One biased qubit and one mode with transverse coupling

With Pauli matrices X, Y, Z and an untruncated oscillator a, in units of a's quantum,
H = 0.5(X + Z) + a†a + 0.8X(a + a†).
Bound the ground energy E from below, by sums of squares and by constraints on the ground state's moments.

Bounds are rounded outwards (lower ones down, upper ones up). Gaps and percentages come from the printed numbers, unless stated otherwise.

H is real. A Ritz state with up to 10 quanta gives E ≤ −1.22848570, which is S ≈ 0.521 below the uncoupled level at −0.707. Dropping the square A†A with A = 0.8X + a leaves −0.64 + 0.5(X + Z), so E ≥ −1.3472, a gap of 0.23 S.

Any other squares A†A may be dropped too, if what remains acts on the qubit alone. Letting A combine a, a† and qubit operators of the same symmetry gives −1.2423, closing 88% of that gap. Further terms in A, the best pair first, with the runners-up in brackets:
Xa and Xa†: −1.2311, 98% closed (in their place, the pair with Za would reach about −1.2364 and that with iYa −1.2423).
iYa and iYa†: −1.22887, 99.7% closed (in their place, the pair with Za would reach about −1.22887).

Pruned and rounded, such a certificate is H = R + Σ Qᵢⱼvᵢ†vⱼ, with Q positive semidefinite and given by its lower triangle:
v = (1, X, iY, a, a†, Xa, Xa†),
Q = [0.096; 0.106, 0.763; −0.058, −0.25, 0.09; −0.005, 0.404, −0.115, 0.366; 0.078, 0.323, −0.115, 0.144, 0.152; 0.003, −0.386, 0.11, −0.144, −0.144, 0.343; 0.07, 0.313, −0.11, 0.144, 0.144, −0.144, 0.139].
Expanding reproduces H's terms with oscillators, here up to adjoints:
Xa: 0.003 + 0.07 + 0.404 + 0.323 = 0.8
a†a: 0.366 + 0.152 + 0.343 + 0.139 = 1
a: −0.005 + 0.078 − 0.386 + 0.313 = 0
iYa: 0.115 − 0.115 = 0
Za: −0.11 + 0.11 = 0
a²: 0.144 − 0.144 = 0
Xa²: 0.144 − 0.144 = 0
Xa†a: −2·0.144 + 2·0.144 = 0
What remains is R = −1.24, so E ≥ −1.24. This short version closes 90% of the first gap.

Allowing every A that is linear in the oscillator is the same as minimizing ⟨H⟩ over moments of degree 2 with all ⟨A†A⟩ ≥ 0, and gives −1.22887. An eigenstate also has ⟨[H, O]⟩ = 0, which that optimum violates. Of the most violated cases, these four gain most, with shares from unrounded bounds:
[H, Za] = −0.8iY − iYa − Za − 1.6i(Ya² + Ya†a) has the mean 0.016. Imposed alone, it closes 12% of what is left.
[H, Xa²] = −1.6a − 2Xa² + iYa² has the mean −0.011. Imposed alone, it closes 4.1% of what is left.
[H, iYa] = −0.8Z + Xa − Za − iYa − 1.6(Za² + Za†a) has the mean 0.016. Imposed alone, it closes 3.5% of what is left.
[H, Xa] = −0.8 − Xa + iYa has the mean 0.0020. Imposed alone, it closes under 1% of what is left.
A ground state has ⟨O†[H, O]⟩ ≥ 0 as well, since O cannot lower its energy. One case limits the fourth moment:
O = a²: ⟨1.6Xa†²a + 2a†²a²⟩ ≤ 0.

In the table O runs over the products whose commutator fits the degree, and ⟨Oᵢ†[H, Oⱼ]⟩ is a positive matrix.
constraints | moments | lower bound | gap/S | time
degree 2: squares | 13 | −1.22887 | 7.4e-4 | 10 ms
and [H, O] | 13 | −1.22867 | 3.5e-4 | 10 ms
and O†[H, O] | 13 | −1.22867 | 3.5e-4 | 20 ms
degree 4: squares alone | 32 | −1.22887 | 7.4e-4 | 20 ms
and O†[H, O] for O = a² | 32 | −1.228531 | 8.7e-5 | 20 ms
and [H, O] | 32 | −1.228513 | 5.2e-5 | 20 ms
and O†[H, O] | 32 | −1.22848571* | 1.9e-8 | 30 ms
*Proved, but the solver was too inaccurate to tell whether these constraints give more.
Squares of degree 4 alone gain nothing, as their quartic terms cannot cancel. The solver's residuals are bounded with the ground state's ‖aᵏψ‖ ≤ 0.8ᵏ, which follows from taking those powers for O. Maximizing ⟨H⟩ under the last row's constraints gives E ≤ −1.2284857 with no trial state.

With ⟨H⟩ held below the Ritz bound, the sixth row encloses these moments of the equal mixture of ground states:
moment | first row's optimum (uncertified) | proved
⟨X⟩ | −0.914 | [−0.9165, −0.9163]
⟨Z⟩ | −0.349 | [−0.3475, −0.3473]
⟨Xa⟩ | −0.719 | [−0.7184, −0.7183]
⟨a²⟩ | 0.575 | [0.5746, 0.5748]
⟨a†a⟩ | 0.552 | [0.5526, 0.5529]